Ising model on the stretched diamond lattice, with J₁, J₂, J₃ and J₄′

The infinite stretched diamond lattice has sites (0,0,0), (1,1,1), repeated with periods (2,2,0), (2,−2,0) and (2,0,2), with metric R² = x² + y² + 3z². Each site has a spin σ = ±1, and H = Σ J σᵢσⱼ, counting each pair once, with couplings labelled by symmetry class.

class | R² | example | pairs per site
1 | 5 | (0,0,0) to (1,1,1) | 2
2 | 8 | (0,0,0) to (2,2,0) | 2
3 | 13 | (0,0,0) to (−3,1,1) | 4
4′ | 16 | (0,0,0) to (4,0,0), Δz = 0 | 2

Bound the ground-state energy per site, E₀, for (J₁, J₂, J₃, J₄′) = (−4, 1, 1, −1), (5, 3, −1, −1), (3, 1, −1, 1) and (−10, 6, −3, 4).

With spatial averages C = ⟨σᵢσⱼ⟩, the energy per site is E = 2J₁C₁ + 2J₂C₂ + 4J₃C₃ + 2J₄′C₄′. An inequality that holds in every state of a small cluster can be averaged over all the cluster's symmetry images. That makes it a linear constraint on these moments in any configuration, periodic or not. Below, a, b, c, … are the values on a cluster's sites, in order, and brackets give the classes of their pairs. Each step adds a constraint that the last optimum violates, and minimizes E again. The steps were picked from a wider search, with the final certificate known.

For (−4, 1, 1, −1), E = −8C₁ + 2C₂ + 4C₃ − 2C₄′. Term by term, E ≥ −16 at the moments (C₁, C₂, C₃, C₄′) = (1, −1, −1, 1).
On the triangle a (0,0,0), b (2,2,0), c (1,1,1) [ac, bc in class 1; ab in 2], ⟨(a+b−c)²⟩ = 3 − 4C₁ + 2C₂ ≥ 1, as the sum is odd, so L₁ = 1 − 2C₁ + C₂ ≥ 0. It was −2 at the last optimum; now linear programming gives E ≥ −12 at (1, 1, −1, 1).
On the triangle a (0,0,0), b (4,0,0), c (1,1,1) [ac in 1; bc in 3; ab in 4′], (b+c−a)² ≥ 1 gives L₂ = 1 − C₁ + C₃ − C₄′ ≥ 0. It was −2; now E ≥ −8 at (1, 1, −1, −1).
On (0,0,0), (−2,2,0), (1,1,1) [ac in 1; ab in 2; bc in 3], (b+c−a)² ≥ 1 gives L₃ = 1 − C₁ − C₂ + C₃ ≥ 0. It was −2; now E ≥ −20/3 at (1/3, −1/3, −1, −1/3).
On (0,0,0), (2,2,0), (3,−1,1) [ab in 2; ac, bc in 3], (a+b+c)² ≥ 1 gives L₄ = 1 + C₂ + 2C₃ ≥ 0. It was −4/3; now E ≥ −6 at (1/2, 0, −1/2, 0).
On a (0,0,0), b (4,0,0), c (2,2,0), d (3,−1,1), e (1,1,1) [ae, bd, ce in 1; ac, bc, de in 2; ad, be, cd in 3; ab in 4′], ⟨(a−b+c+d−e)²⟩ = 5 − 6C₁ − 2C₂ + 6C₃ − 2C₄′ ≥ 1, so L₅ = 2 − 3C₁ − C₂ + 3C₃ − C₄′ ≥ 0. It was −1; now E ≥ −16/3 at (1/3, −1/3, −1/3, 1/3).
The certificate is E + 16/3 = (7/3)L₁ + (4/3)L₂ + (1/3)L₄ + (2/3)L₅, in which no term is negative. From above, a search of periodic cells suggests σ = −1 only where y ≡ 0, 1, 5 mod 6 (6-site cell). Per cell 4 of 12, 8 of 12, 16 of 24 and 4 of 12 pairs are antiparallel, which matches the optimum, so E₀ = −16/3.
Relative to the ordering energy (a uniformly random configuration’s energy minus this one’s), 16/3, the gap went 200%, 125%, 50%, 25%, 13%, 0, and dropping one constraint reopens it to 88% (L₁), 13% (L₂), 13% (L₄) or 13% (L₅). For general couplings the multipliers are (2J₂ + J₄′ − 2J₁ − 2J₃)/3 on L₁, (J₁ + 2J₂ − 2J₃ − 8J₄′)/3 on L₂, (J₁ + 2J₂ + 4J₃ + J₄′)/3 on L₄ and (2J₃ + 2J₄′ − J₁ − 2J₂)/3 on L₅. Varying J₄′ alone, the proof holds for −2 ≤ J₄′ ≤ −1/2. Below −2 the structure is beaten by σ = +1 everywhere, with moments (1, 1, 1, 1). Above −1/2 it is beaten by σ = −1 only where x + y − z ≡ 0, 1 mod 8 (4-site cell), with moments (1/2, 0, −1/2, −1).

For (5, 3, −1, −1), E = 10C₁ + 6C₂ − 4C₃ − 2C₄′. With L₁ to L₅, E ≥ −22 at (−1, −1, 1, 1).
On the sites of L₁, (a+b+c)² ≥ 1 gives L₆ = 1 + 2C₁ + C₂ ≥ 0. It was −2; now E ≥ −12 at (0, −1, 1, 1).
On the sites of L₄, (a+b−c)² ≥ 1 gives L₇ = 1 + C₂ − 2C₃ ≥ 0. It was −2; now E ≥ −10 at (−1, 1, 1, 1).
On the sites of L₂, (a−b+c)² ≥ 1 gives L₈ = 1 + C₁ − C₃ − C₄′ ≥ 0. It was −2; now E ≥ −8 at (0, −1, 0, 1).
The certificate is E + 8 = (9/2)L₆ + (3/2)L₇ + L₈ + (1 − C₄′). Take σ = −1 only where y ≡ 0, 3 mod 4 (4-site cell). Per cell 4 of 8, 8 of 8, 8 of 16 and 0 of 8 pairs are antiparallel, which matches the optimum, so E₀ = −8.
Relative to the ordering energy, 8, the gap went 175%, 50%, 25%, 0, and dropping one constraint reopens it to 100% (L₆), 25% (L₇) or 25% (L₈). As C₂ = −1 + (1/2)L₆ + (1/2)L₇ − L₈ + (1 − C₄′), and C₂ ≥ −1 always, any configuration within ε of E₀ has −1 ≤ C₂ ≤ −1 + ε.

For (3, 1, −1, 1), E = 6C₁ + 2C₂ − 4C₃ + 2C₄′. With L₁ to L₈, E ≥ −10 at (−1, 1, 1, −1).
On the sites of L₃, (a−b+c)² ≥ 1 gives L₉ = 1 + C₁ − C₂ − C₃ ≥ 0. It was −2; now E ≥ −7 at (−1/2, 0, 1/2, −1).
The certificate is E + 7 = (9/4)L₆ + (5/4)L₇ + (3/2)L₉ + 2(1 + C₄′). Take σ = −1 only where x + y − z ≡ 0, 5 mod 8 (4-site cell). Per cell 6 of 8, 4 of 8, 4 of 16 and 8 of 8 pairs are antiparallel, which matches the optimum, so E₀ = −7.
Relative to the ordering energy, 7, the gap went 43%, 0, and dropping one constraint reopens it to 43% (L₆), 24% (L₇) or 43% (L₉). The simpler choice of σ = −1 only where x ≡ 1 mod 2 (2-site cell) has moments (−1, 1, −1, 1), so the certificate's nonzero terms are L₇ = 4 and 1 + C₄′ = 2, and it lies (5/4)·4 + 2·2 = 9 above the lower bound.

For (−10, 6, −3, 4), E = −20C₁ + 12C₂ − 12C₃ + 8C₄′. With L₁ to L₉, E ≥ −28 at (1, 1, 1, −1).
On the sites of L₂, (a+b−c)² ≥ 1 gives L₁₀ = 1 − C₁ − C₃ + C₄′ ≥ 0. It was −2; now E ≥ −20 at (0, −1, 0, −1).
On (0,0,0), (4,0,0), (2,2,0) [ac, bc in 2; ab in 4′], (a+b+c)² ≥ 1 gives L₁₁ = 1 + 2C₂ + C₄′ ≥ 0. It was −2; now E ≥ −52/3 at (1/3, −1/3, 1/3, −1/3).
On a (0,0,0), b (4,0,0), c (2,2,0), d (3,−1,1), e (1,1,1), f (3,3,1), g (2,0,2), add these lines, whose means follow the arrows:
  −2(ce + cf + dg + eg) → −8C₁
  2(de + ef) → 4C₂
  −2(cd + fg) → −4C₃
  2df + ab → 3C₄′
  2cg − (ag + bg) → 0, in a further class 4, with R² = 16
Over 2⁷ states the least sum is −5, so L₁₂ = 5 − 8C₁ + 4C₂ − 4C₃ + 3C₄′ ≥ 0. It was −4/3; now E ≥ −14 at (1/4, −1/2, 1/4, 0).
On a (0,0,0), b (4,0,0), c (2,2,0), d (3,−1,1), e (1,1,1), f (5,1,1), g (3,3,1), k (2,0,2), add:
  −(bd + bf + ce + cg + dk + ek) → −6C₁
  bc + de + df + eg + fg → 5C₂
  −(be + bg + cd + cf + fk + gk) → −6C₃
  ab + dg + ef → 3C₄′
  ck − ak → 0, in class 4
Over 2⁸ states the least sum is −4, so L₁₃ = 4 − 6C₁ + 5C₂ − 6C₃ + 3C₄′ ≥ 0. It was −3/2; now E ≥ −64/5 at (2/5, −1/5, −1/5, −3/5).
On a (2,−2,0), b (0,0,0), c (4,0,0), d (2,2,0), e (1,−3,1), f (−1,−1,1), g (3,−1,1), k (1,1,1), l (2,0,2), add:
  −2(ae + ag + bf + bk + gl + kl) → −12C₁
  3ab + 2(ef + eg + fk + gk) + ac + bd + cd → 14C₂
  −2(af + ak + be + bg + el + fl) → −12C₃
  2(ek + fg) + ad + bc → 6C₄′
  al + bl − (cl + dl) → 0, in class 4
Over 2⁹ states the least sum is −8, so L₁₄ = 4 − 6C₁ + 7C₂ − 6C₃ + 3C₄′ ≥ 0. It was −2/5; now E ≥ −38/3 at (1/2, 0, 0, −1/3).
The certificate is E + 38/3 = 2L₁₂ + (1/3)L₁₃ + (1/3)L₁₄. Take σ = −1 only where x + 3y − z ≡ 0, 3, 4, 7, 8, 23 mod 24 (12-site cell). Per cell 6 of 24, 12 of 24, 24 of 48 and 16 of 24 pairs are antiparallel, which matches the optimum, so E₀ = −38/3.
Relative to the ordering energy, 38/3, the gap went 121%, 58%, 37%, 11%, 1.1%, 0, and dropping one constraint reopens it to 5.3% (L₁₂), 2.2% (L₁₃) or 1.1% (L₁₄). For general couplings the multipliers are −J₁ − 2J₃ − 4J₄′ on L₁, 2J₃ + 2J₄′ on L₁₂, (−3J₁ − 6J₂ − 24J₃ − 16J₄′)/6 on L₁₃ and (3J₁ + 6J₂ + 12J₃ + 8J₄′)/6 on L₁₄. Varying J₄′ alone, the proof holds for 15/4 ≤ J₄′ ≤ 4. Below 15/4 the structure is beaten by σ = +1 everywhere, with moments (1, 1, 1, 1).

The searches whose results were kept took 0.8 s.